Certified correlations of the spin-(1, ½, ½) Heisenberg bond-alternating diamond chain

Each cell n ∈ ℤ has spins aₙ, bₙ and cₙ of lengths 1, ½ and ½ (ħ = 1), and

H = Σₙ [aₙ·bₙ + aₙ·cₙ + 0.75 (bₙ·aₙ₊₁ + cₙ·aₙ₊₁) − 0.75 bₙ·cₙ].

Bound the mean of O = cₙ·bₙ₊₁, averaged over n, in every ground state, and then other correlations.

Bounds, including those on probabilities, are rounded outwards (lower ones down, upper ones up). Widths and probabilities come from the printed bounds.

The spectrum of O runs from −0.75 to 0.25. A matrix-product state of bond dimension χ = 48 has energy at most U = −2.6526 per cell. A ground state of H is a trial state for H + tΣₙO, so if that operator's energy is at least L(t), then t⟨O⟩ ≥ L(t) − U.

For t = 1, that operator is the sum of the translates of

K = a₂·b₂ + a₂·c₂ + 0.75 b₁·a₂ + 0.75 c₁·a₂ − 0.375 b₁·c₁ − 0.375 b₂·c₂ + c₁·b₂.

The sectors of K begin at −2.551 for total spin 0, −2.587 for 1, −0.854 for 2 and 1.8125 for 3. So ⟨O⟩ ≥ (−2.587 + 2.6526)/1 ≥ 0.065.

Averaged over translations, any state's density matrix on the consecutive sites a₁, b₁, c₁, a₂, b₂, c₂, a₃, b₃, c₃ (written a₁…c₃) has equal marginals on its first and last six spins. Minimizing the energy over all such matrices, at round values of t picked with hindsight from the optimization below, gives:

t | L(t) | ⟨O⟩
−20 | −7.594 | ≤ 0.248
−10 | −5.112 | ≤ 0.246
−5 | −3.885 | ≤ 0.247
0.5 | −2.615 | ≥ 0.075
1 | −2.518 | ≥ 0.134
2 | −2.537 | ≥ 0.057

With t optimized for each side, and shown rounded, the interval closes as follows. Each row rests on separate certificates, which are not printed. At infinite t, H drops out, which leaves a bound on O alone, such as an end of its spectrum. Widths are fractions of the operator's spectral range.

best cluster tried of each length, by L(0) | L(0) | best t (lower, upper) | ⟨O⟩ | width | time
b₁…c₂ | −2.828 | 1.055, −∞ | 0.074 to 0.25 | 18% | 0.06 s
a₁…c₂ | −2.828 | 1.21, −∞ | 0.095 to 0.25 | 16% | 0.1 s
a₁…a₃ | −2.718 | 0.868, −7.7 | 0.117 to 0.246 | 13% | 0.2 s
b₁…c₃ | −2.718 | 1.08, −7.2 | 0.136 to 0.246 | 11% | 0.3 s
a₁…c₃ | −2.718 | 1.186, −7.7 | 0.141 to 0.246 | 11% | 1 s

Without any U, a₁…c₃ allows −0.75 to 0.25; with U = −1.937 (χ = 1), −0.297 to 0.25; with U = −2.4 (χ = 2), −0.051 to 0.25; with U = −2.609 (χ = 4), 0.104 to 0.25.

The same method bounds other means. The last two columns, from the density matrix that gives L(0) and from the trial state, are uncertified.

operator | spectral range | proved on a₁…c₃ | width | at L(0) | trial state
aₙ·bₙ | 1.5 | −0.920 to −0.591 | 22% | −0.782 | −0.750
bₙ·aₙ₊₁ | 1.5 | −0.825 to −0.416 | 27% | −0.645 | −0.644
bₙ·cₙ | 1 | 0.229 to 0.25 | 2.1% | 0.250 | 0.250
cₙ·bₙ₊₁ | 1 | 0.141 to 0.246 | 11% | 0.212 | 0.187
aₙ·aₙ₊₁ | 3 | 0.636 to 0.973 | 11% | 0.850 | 0.748
aₙ·bₙ₊₁ | 1.5 | −0.612 to −0.204 | 27% | −0.424 | −0.292
cₙ·aₙ₊₂ | 1.5 | −0.612 to −0.170 | 29% | −0.424 | −0.293
cₙ·bₙ₊₂ | 1 | 0.054 to 0.246 | 19% | 0.212 | 0.108
aₙ·aₙ₊₂ | 3 | 0.276 to 0.973 | 23% | 0.850 | 0.431

These averages over n have consequences. The spins aₙ and bₙ are entangled for at least some n, as −0.591 < −0.5, the limit for separable states. The spins bₙ and aₙ₊₁ add up to ½ with mean probability 61.0 to 88.4%.